Particular solutions in a notched pentagon

The vertices are A(0, 0), B(3, 0), C(2, 3), D(0, 2) and E(1, 1), anticlockwise. Enclose the lowest eigenvalues of the continuum −∇² with hard walls.

Bounds are rounded outwards (lower ones down, upper ones up), and the relative error ε is rounded up.

In polar coordinates about a corner, with θ = 0 on the next side and continuous across the polygon, write [ν] = J_ν(2.13r) sin νθ. If ν is a multiple of 180°/angle, this vanishes on both adjacent sides. The sum u of the terms below solves −∇²u = 2.13²u exactly, and is fitted to be small on the walls. Every fit starts from an accurate finite-element estimate of the level.

corner | angle | terms | r, θ at (1.6, 1.6) | value there
A | 45° | 1.03[4] | 2.263, 45.0° | 0
B | 71.57° | 0.16[2.515] − 1.06[5.030] | 2.126, 22.8° | −0.1385
C | 81.87° | −1.61[2.199] + 1.17[4.397] | 1.456, 47.5° | −0.7874
D | 71.57° | 1.9[2.515] + 2.35[5.030] | 1.649, 31.0° | 0.9203
E | 270° | 1.42[2/3] − 0.55[4/3] + 1.32[2] − 0.04[8/3] − 0.52[10/3] + 0.69[4] + 0.44[14/3] + 0.18[16/3] | 0.8485, 180.0° | 1.0054

side | u at its midpoint, corner by corner | proved bound on its size along the side
AB | 0.0489 − 0.5547 + 0.5167 = 0.0109 | 0.020
BC | 0.2804 + 0.3466 − 0.6217 = 0.0053 | 0.016
CD | −0.3951 − 0.4089 + 0.8139 = 0.0099 | 0.018
DE | −0.1823 + 0.1408 + 0.0393 = −0.0022 | 0.0083
EA | 0.2833 + 0.6126 − 0.8950 = 0.0009 | 0.0037

On the disc of radius 0.8 about (1.6, 1.6), the angular mean of u is 1.000 J₀(2.13r), whose square integrates to 1.000²π×0.8²(J₀² + J₁²), with J₀ = 0.396 and J₁ = 0.578 at the rim. So ‖u‖ ≥ 0.993. Then ε = (wall maximum)√area/‖u‖ ≤ 0.020√5.5/0.993 ≤ 0.048, and Moler–Payne puts a level between 2.13²/(1 ± ε), in [4.32, 4.77]. It is λ₁, since finite elements prove λ₂ ≥ 8.09. Longer sums, with the wavenumber refitted, give:

terms | relative error ε | lower | upper | time
16 | 0.043 | 4.33 | 4.73 | 0.2 s
24 | 0.011 | 4.482 | 4.583 | 0.3 s
32 | 0.00093 | 4.5282 | 4.5367 | 0.3 s
40 | 5.7×10⁻⁵ | 4.53221 | 4.53274 | 0.4 s
48 | 1.2×10⁻⁵ | 4.53242 | 4.53253 | 0.5 s

With one corner left out and all 32 terms placed at the others, ε is 0.73 without E (ν = 2/3), 0.0014 without A (ν = 4), 0.0014 without C (ν = 2.199), 0.0013 without B (ν = 2.515) and 0.00090 without D (ν = 2.515).

Higher levels are enclosed in the same way, and numbered by finite-element bounds on their neighbours.

level | the one before ≤ | the next ≥ | ε, 48 terms | enclosure
2 | 4.54 | 13.1 | 4.8×10⁻⁶ | 8.155921 to 8.156001
3 | 8.16 | 14.7 | 5.9×10⁻⁵ | 13.4435 to 13.4452
4 | 13.5 | 15.7 | 4.0×10⁻⁵ | 14.9682 to 14.9695